Cutting planes from counting electrons and coupling spins: 6 electrons in 7 orbitals of Ti(CO)₂

Ti(CO)₂, linear at the metal. It lies along z. Bond lengths in Å: Ti–C2 1.97; C2–O3 1.15. We keep 6 electrons in 7 localized ROHF/def2-SVP orbitals of the quintet, and freeze the other 44. Filled in the mean field: 1 = πy(C2–O3). Half filled: 2 = dyz(Ti), 3 = dxz(Ti), 4 = sd(Ti), 5 = dxy(Ti). Empty: 6 = πy*(Ti–C2–O3), 7 = sd′(Ti).

H = Σ h_pq E_pq + ½ Σ (pq|rs)(E_pq E_rs − δ_qr E_ps), where E_pq = a_p†a_q + b_p†b_q, and a and b annihilate up and down electrons. Our bounds are for this finite model, defined by these rounded integrals, with h_pq = h_qp, (pq|rs) = (qp|rs) = (rs|pq) and all others zero. All energies are in millihartree.
h11 = −2042, h22 = −1755, h33 = −1763, h44 = −1470, h55 = −1898, h66 = −1664, h77 = −1572, h12 = −14, h16 = 1, h26 = −33, h47 = 301
(11|11) = 638, (11|22) = 220, (11|33) = 215, (11|44) = 167, (11|55) = 182, (11|66) = 473, (11|77) = 202, (22|22) = 389, (22|33) = 366, (22|44) = 300, (22|55) = 439, (22|66) = 303, (22|77) = 421, (33|33) = 389, (33|44) = 300, (33|55) = 439, (33|66) = 291, (33|77) = 421, (44|44) = 280, (44|55) = 361, (44|66) = 228, (44|77) = 334, (55|55) = 629, (55|66) = 293, (55|77) = 521, (66|66) = 497, (66|77) = 314, (77|77) = 526
(12|12) = 21, (13|13) = 2, (16|16) = 117, (17|17) = 1, (23|23) = 12, (24|24) = 6, (25|25) = 15, (26|26) = 79, (27|27) = 10, (34|34) = 6, (35|35) = 15, (36|36) = 5, (37|37) = 10, (45|45) = 18, (46|46) = 2, (47|47) = 58, (56|56) = 5, (57|57) = 20, (67|67) = 8
(11|12) = −56, (11|16) = 96, (11|26) = −112, (11|47) = −6, (22|12) = 17, (22|16) = −24, (22|26) = 67, (22|47) = −86, (33|12) = 16, (33|16) = −23, (33|26) = 60, (33|47) = −86, (44|12) = 15, (44|16) = −20, (44|26) = 49, (44|47) = −57, (55|12) = 22, (55|16) = −26, (55|26) = 113, (55|47) = −130, (66|12) = 3, (66|16) = −29, (66|26) = −72, (66|47) = −36, (77|12) = 23, (77|16) = −35, (77|26) = 90, (77|47) = −131
(12|16) = −48, (12|26) = 8, (12|47) = −4, (13|23) = 1, (13|45) = 1, (14|24) = 1, (15|25) = 1, (16|26) = −2, (16|47) = 2, (17|27) = 1, (17|46) = −1, (17|67) = −2, (23|36) = 3, (23|45) = 8, (23|57) = −5, (24|27) = −1, (24|35) = 2, (24|46) = 2, (24|67) = −2, (25|34) = 2, (25|37) = 5, (25|56) = 8, (26|47) = −41, (27|35) = 5, (27|46) = −2, (27|67) = 3, (34|37) = −1, (35|67) = 3, (36|45) = 3, (36|57) = −3, (37|56) = 2, (45|57) = −10

How far can a lower bound on the energy E of the lowest quintet be raised by linear inequalities that can be derived by hand, with no new matrix conditions? The variational 2-RDM (two-electron reduced density matrix) lower bound, or bootstrap, is a semidefinite program. Its unknowns are the one- and two-body moments (expectation values), and it minimizes ⟨H⟩ under conditions that the true state meets. The moments that it finds, the minimizer, need not be those of any state. They can be taken real, and averaged over spin rotations and the changes of orbitals' signs that leave H unchanged. For an open shell, averaging over rotations makes the program smaller but the bound weaker. We start with the sum rules ⟨N⟩ = 6, ⟨E_pq N⟩ = 6⟨E_pq⟩ and ⟨S²⟩ = 6, and with ⟨O†O⟩ ≥ 0 for every O that removes two electrons (the P condition), adds two (Q) or moves one (G). At each step we try several further conditions, and keep the cheapest that gains at least two thirds as much as the best.

For orbital 1, say, α1 = a1†a1, β1 = b1†b1, α1′ = 1 − α1, n1 = E11, m1 = 2 − n1, q1 = n1 − 1, S1 is its spin, and z1, s1 and d1 project on zero, single and double occupation. A configuration lists the number of electrons in each orbital. The upper bound comes from a truncated configuration-interaction (CI) trial state, here CI in the configurations 2111100, 0111120, 2010111, 0211110, 1111110 and 1211100, at −6672.102. Its main configurations, with their weights rounded down, are 2111100 97.9%, 0111120 1.1%, 2010111 0.45%, 0211110 0.28%, 1111110 0.14%, 1211100 0.04%. We build several such states with the help of full CI, which is affordable here, and pick one with a small error. Full CI also guides the search, by showing how much is left to gain. Numbers are computed in floating point unless they are called proved. Proved bounds are rounded outwards. Unproved energies and gains can be off by 1 in their last digit, as we round them so that they add up. Working uses the printed numbers, an expectation value given without working uses the unrounded moments, and a 0 may be a small number rounded.

Step 1. P, Q and G give −6676.625, which leaves a gap of 4.523. We show a few of the moments, rounded, in units of 10⁻⁴. We mostly pick ones that differ a lot from the trial state's, or that a test below depends on.
moment | meaning | trial state | minimizer
d6 | πy*(Ti–C2–O3) doubly occupied | 115 | 181
z1 | πy(C2–O3) empty | 143 | 179
S1·S3 | spin correlation of πy(C2–O3) and dxz(Ti) | 4 | 94
S1·S5 | spin correlation of πy(C2–O3) and dxy(Ti) | 4 | 91
S2·S6 | spin correlation of dyz(Ti) and πy*(Ti–C2–O3) | −7 | −101
E62 | an electron from dyz(Ti) to πy*(Ti–C2–O3) | −67 | −163
E62E74 | electrons from dyz(Ti) to πy*(Ti–C2–O3) and from sd(Ti) to sd′(Ti) | 671 | 1158
Against the trial state, the minimizer changes the terms of H that move no electrons by +11.22. Among the others, it saves most on moving an electron from dyz(Ti) to πy*(Ti–C2–O3) (−5.44), then two electrons from dyz(Ti) and sd(Ti) to πy*(Ti–C2–O3) and sd′(Ti) (−3.84), then a pair from πy(C2–O3) to πy*(Ti–C2–O3) (−2.37).

To find the numbered tests, we scan thousands of simple inequalities at the minimizer, and pick a few that it breaks, favouring short ones with a large estimated gain.

(1) The spin of dxz(Ti) can couple to πy(C2–O3) only while that holds one electron, and S1·S3 is −¾ in a singlet and ¼ in a triplet. So S1·S3 ≤ ¼ s1.
⟨¼ s1 − S1·S3⟩ = ¼(29) − 94 ≈ −87, which is impossible. The trial state gives 1.3.

(2) X = α1′ + α3 + β6 − β1′ − α6 takes integer values, so X(X − 1) ≥ 0.
⟨½X(X − 1)⟩ = ⟨β1′ + α6 − α1′β1′ + α1′α3 − β1′α3 − α1′α6 + β1′α6 + α1′β6 − β1′β6 − α3α6 + α3β6 − α6β6⟩ = 193 + 192 − 179 + 65 − 128 − 172 + 166 + 166 − 172 − 124 + 68 − 181 = −106, which is impossible. The trial state gives 29.9. Mixing in 106/135.9 ≈ 78% of the trial state would repair it, so alone it can close at most that much of the gap.

(3) While πy(C2–O3) holds one electron, the other orbitals have spin 3/2 or 5/2, to make 2 in all. Then S1·S = ½(S² + S1² − (S − S1)²) is 3/2 or −1. So S1·S ≤ (3/2) s1.
⟨S1·S⟩ = ⟨¾ s1 + S1·S2 + S1·S3 + S1·S4 + S1·S5 + S1·S6 + S1·S7⟩ = ¾(29) + 8 + 94 + 87 + 91 + (−8) + 0 ≈ 294
⟨(3/2) s1 − S1·S⟩ = (3/2)(29) − 294 = −250.5, which is impossible. The trial state gives 7.9.

A triangle inequality says that the probabilities of an occupation pattern on three spin orbitals and of its opposite have a nonnegative sum.
A condition's cost is its number of Lagrange multipliers: one for an equation or inequality, and r(r + 1)/2 for each spin block with r rows, which makes 3724 for P, Q and G. Its gain is the rise in the bound when we add it and solve again.
condition | cost | gain
(1) alone | 1 | 0.158
(2) alone | 1 | 0.364
(3) alone | 1 | 0.566
(3) for every choice of orbitals | 7 | 1.249
(1) for every choice of orbitals | 42 | 1.350
(2) for every choice of orbitals | 105 | 0.789
all triangle inequalities | 728 | 1.042
We keep (3) for every choice of orbitals, and the gap falls to 3.274.

Step 2.
moment | meaning | trial state | minimizer
m1q2 | holes in πy(C2–O3) times excess electrons in dyz(Ti) | 61 | −107
q2n6 | excess electrons in dyz(Ti) times electrons in πy*(Ti–C2–O3) | −18 | −148
S1·S2 | spin correlation of πy(C2–O3) and dyz(Ti) | 4 | 47
S1·S4 | spin correlation of πy(C2–O3) and sd(Ti) | 3 | 56
E62E74 | electrons from dyz(Ti) to πy*(Ti–C2–O3) and from sd(Ti) to sd′(Ti) | 671 | 1030

(4) An orbital that is empty or doubly occupied acts as a spin ½ (Anderson's pseudospin), which adding a pair flips. W = ¼[(n1 − 1)(n2 − 1) + (E12² + E21²)] is a product of the pseudospins of πy(C2–O3) and dyz(Ti). It is ¼ or −¾ if neither is singly occupied, and otherwise 0. So W ≤ ¼(1 − s2).
⟨¼(1 − s2) − W⟩ = ⟨¼ − ¼ q2 − ¼ s2 + ¼ m1q2 − ½ E21²⟩ = 2500 − ¼(−14) − ¼(9941) + ¼(−107) − ½(6) = −11.5, which is impossible. The trial state gives 38. So alone it can close at most 11.5/49.5 ≈ 23% of the gap.

(5) X = α2 + β2 + α6 − 1 takes integer values, so X(X − 1) ≥ 0.
⟨½X(X − 1)⟩ = ⟨1 − α2 − β2 − α6 + α2β2 + α2α6 + β2α6⟩ = 10000 − 4993 − 4993 − 181 + 23 + 46 + 61 = −37, which is impossible. The trial state gives 37. So alone it can close at most 37/74 ≈ 50% of the gap.

(6) The spin of dyz(Ti) can couple to πy(C2–O3) only while that holds one electron. So S1·S2 ≤ ¼ s1.
⟨¼ s1 − S1·S2⟩ = ¼(31) − 47 ≈ −39, which is impossible. The trial state gives 1.1.

condition | cost | gain
(4) alone | 1 | 0.025
(5) alone | 1 | 0.085
(6) alone | 1 | 0.153
(4), (5) and (6) | 3 | 0.248
(4) for every choice of orbitals | 42 | 0.054
(5) for every choice of orbitals | 42 | 0.105
(6) for every choice of orbitals | 42 | 0.349
(1) for every choice of orbitals | 42 | 0.349
all triangle inequalities | 728 | 0.242
We keep (4), (5) and (6), and the gap falls to 3.026.

Step 3.
moment | meaning | trial state | minimizer
z1 | πy(C2–O3) empty | 143 | 167
m1q3 | holes in πy(C2–O3) times excess electrons in dxz(Ti) | 0 | 32
S1·S4 | spin correlation of πy(C2–O3) and sd(Ti) | 3 | 64
S4·S7 | spin correlation of sd(Ti) and sd′(Ti) | 0 | −40
E62E74 | electrons from dyz(Ti) to πy*(Ti–C2–O3) and from sd(Ti) to sd′(Ti) | 671 | 1003

(7) W = S1·S6 − 3 S1·S4 vanishes unless πy(C2–O3) has an unpaired electron. If only orbital 6 has one too, W ≥ −¾, and if only 4 has, W ≥ −¾. If both have, W is −½ in the quartet and ½ ± ½√13 in the doublets. So, rounding down, W ≥ −(11/8) s1.
⟨(11/8) s1 + S1·S6 − 3 S1·S4⟩ = (11/8)(31) + (−11) − 3(64) ≈ −160, which is impossible. The trial state gives 8.2.

(8) Let T = S4 + S7, the spin of sd(Ti) and sd′(Ti), and R = S − T. They must couple to spin 2, so T·S = ½(S² + T² − R²) is 0 if T² = 0, and otherwise has these ranges: T² = ¾, −1 to 3/2; T² = 2, −2 to 3. So 2 T² − T·S ≥ 0.
⟨T²⟩ = ⟨¾ s4 + ¾ s7 + 2 S4·S7⟩ = ¾(9990) + ¾(73) + 2(−40) ≈ 7467
⟨T·R⟩ = ⟨S1·S4 + S2·S4 + S3·S4 + S4·S5 + S4·S6 + S1·S7 + S2·S7 + S3·S7 + S5·S7 + S6·S7⟩ = 64 + 2471 + 2483 + 2489 + 26 + 2 + (−12) + 13 + 14 + 0 = 7550
With T·S = T² + T·R, ⟨2 T² − T·S⟩ = ⟨T² − T·R⟩ = 7467 − 7550 = −83, which is impossible. The trial state gives 0.

(9) W = ¼[(n1 − 1)(n3 − 1) − (E13² + E31²)] is a product of the pseudospins of πy(C2–O3) and dxz(Ti). It is ¼ or −¾ if neither is singly occupied, and otherwise 0. So W ≥ −¾(1 − s3).
⟨¾(1 − s3) + W⟩ = ⟨¾ + ¼ q3 − ¾ s3 − ¼ m1q3 − ½ E31²⟩ = 7500 + ¼(−6) − ¾(9994) − ¼(32) − ½(0) = −5, which is impossible. The trial state gives 0.

condition | cost | gain
(7) alone | 1 | 0.092
(8) alone | 1 | 0.268
(9) alone | 1 | 0.005
(8) for every choice of orbitals | 21 | 0.415
(9) for every choice of orbitals | 42 | 0.005
(1) for every choice of orbitals | 42 | 0.225
(7) for every choice of orbitals | 210 | 0.109
all triangle inequalities | 728 | 0.080
We keep (8) for every choice of orbitals, and the gap falls to 2.611.

Step 4.
moment | meaning | trial state | minimizer
m1n7 | holes in πy(C2–O3) times electrons in sd′(Ti) | 0 | 127
m1q3 | holes in πy(C2–O3) times excess electrons in dxz(Ti) | 0 | 51
q2n6 | excess electrons in dyz(Ti) times electrons in πy*(Ti–C2–O3) | −18 | −98
S3·S6 | spin correlation of dxz(Ti) and πy*(Ti–C2–O3) | 17 | 35
E62E74 | electrons from dyz(Ti) to πy*(Ti–C2–O3) and from sd(Ti) to sd′(Ti) | 671 | 915
Against the trial state, the minimizer changes the terms of H that move no electrons by +3.92. Among the others, it saves most on moving two electrons from dyz(Ti) and sd(Ti) to πy*(Ti–C2–O3) and sd′(Ti) (−1.91), then a pair from πy(C2–O3) to πy*(Ti–C2–O3) (−1.32), then an electron from πy(C2–O3) to πy*(Ti–C2–O3) (−0.78).

(10) W = ¼[(n1 − 1)(n3 − 1) + (E13² + E31²)] is a product of the pseudospins of πy(C2–O3) and dxz(Ti). It is ¼ or −¾ if neither is singly occupied, and otherwise 0. So W ≥ −¾(1 − s3).
⟨¾(1 − s3) + W⟩ = ⟨¾ + ¼ q3 − ¾ s3 − ¼ m1q3 + ½ E31²⟩ = 7500 + ¼(−6) − ¾(9994) − ¼(51) + ½(0) = −9.75, which is impossible. The trial state gives 0.

(11) The spin of dxz(Ti) can couple to πy*(Ti–C2–O3) only while that holds one electron. So S3·S6 ≤ ¼ s6.
⟨¼ s6 − S3·S6⟩ = ¼(94) − 35 = −11.5, which is impossible. The trial state gives 5. So alone it can close at most 11.5/16.5 ≈ 70% of the gap.

(12) X = α2 + β2 + α6 + β6 − β1′ − 1 takes integer values, so X(X − 1) ≥ 0.
⟨½X(X − 1)⟩ = ⟨1 + 2 β1′ − α2 − β2 − α6 − β6 − β1′α2 − β1′β2 − β1′α6 − β1′β6 + α2β2 + α2α6 + β2α6 + α2β6 + β2β6 + α6β6⟩ = 10000 + 2(178) − 4984 − 4984 − 178 − 178 − 76 − 72 − 155 − 157 + 17 + 65 + 64 + 64 + 65 + 132 = −21, which is impossible. The trial state gives 0.

condition | cost | gain
(10) alone | 1 | 0.027
(11) alone | 1 | 0.007
(12) alone | 1 | 0.094
(10) for every choice of orbitals | 42 | 0.032
(11) for every choice of orbitals | 42 | 0.011
(1) for every choice of orbitals | 42 | 0.011
(12) for every choice of orbitals | 105 | 0.236
(7) for every choice of orbitals | 210 | 0.000
all triangle inequalities | 728 | 0.080
The last addition has cut the gain of (1) for every choice of orbitals from 0.225 to 0.011. We keep (12) for every choice of orbitals, and the gap falls to 2.375.

In one more step we solve with 6 conditions, but the one that we would keep narrows the gap by under 1%. We stop without it.

Erdahl's T1 condition is ⟨O†O + OO†⟩ ≥ 0 for any sum O of products of three annihilators. The three-body terms cancel. T2 is like T1, but for products of a creator followed by two annihilators. T2′ extends T2 by letting each of its two squares add its own single annihilators, on any of the same orbitals, to O.
These four additions cost 136, and close 47% of the gap. Leaving out each addition in turn would lose 0.538, 0.079, 0.520 and 0.236. For comparison, P, Q and G would leave 1.002 with all of T1 at a cost of 6958, or 0.196 with all of T2′ at a cost of 74781. On top of all of T2′, our inequalities would still gain 0.002, so it doesn't imply them all.

For the member of the multiplet with Sz = S, which S₊ annihilates, instead of the average over rotations, P, Q and G alone would cost 10675 and leave an energy gap of 0.180.

For the conditions that we kept, the Lagrange multipliers write H as a constant plus terms with nonnegative expectation values (a sum-of-squares certificate, too long to print). Rounding them and the trial state, checking in exact arithmetic and rounding the result outwards proves −6674.478 ≤ E ≤ −6672.101.
Evaluating the certificate in the trial state shows where the remaining gap is, rounded so as to add up: 0.609 in P, 0.112 in Q, 1.552 in G, 0.006 in (3) for every choice of orbitals, 0.006 in (4), (5) and (6), 0.045 in (8) for every choice of orbitals and 0.045 in (12) for every choice of orbitals. Full CI gives −6672.265, so 0.163 of the gap is the trial state's own error.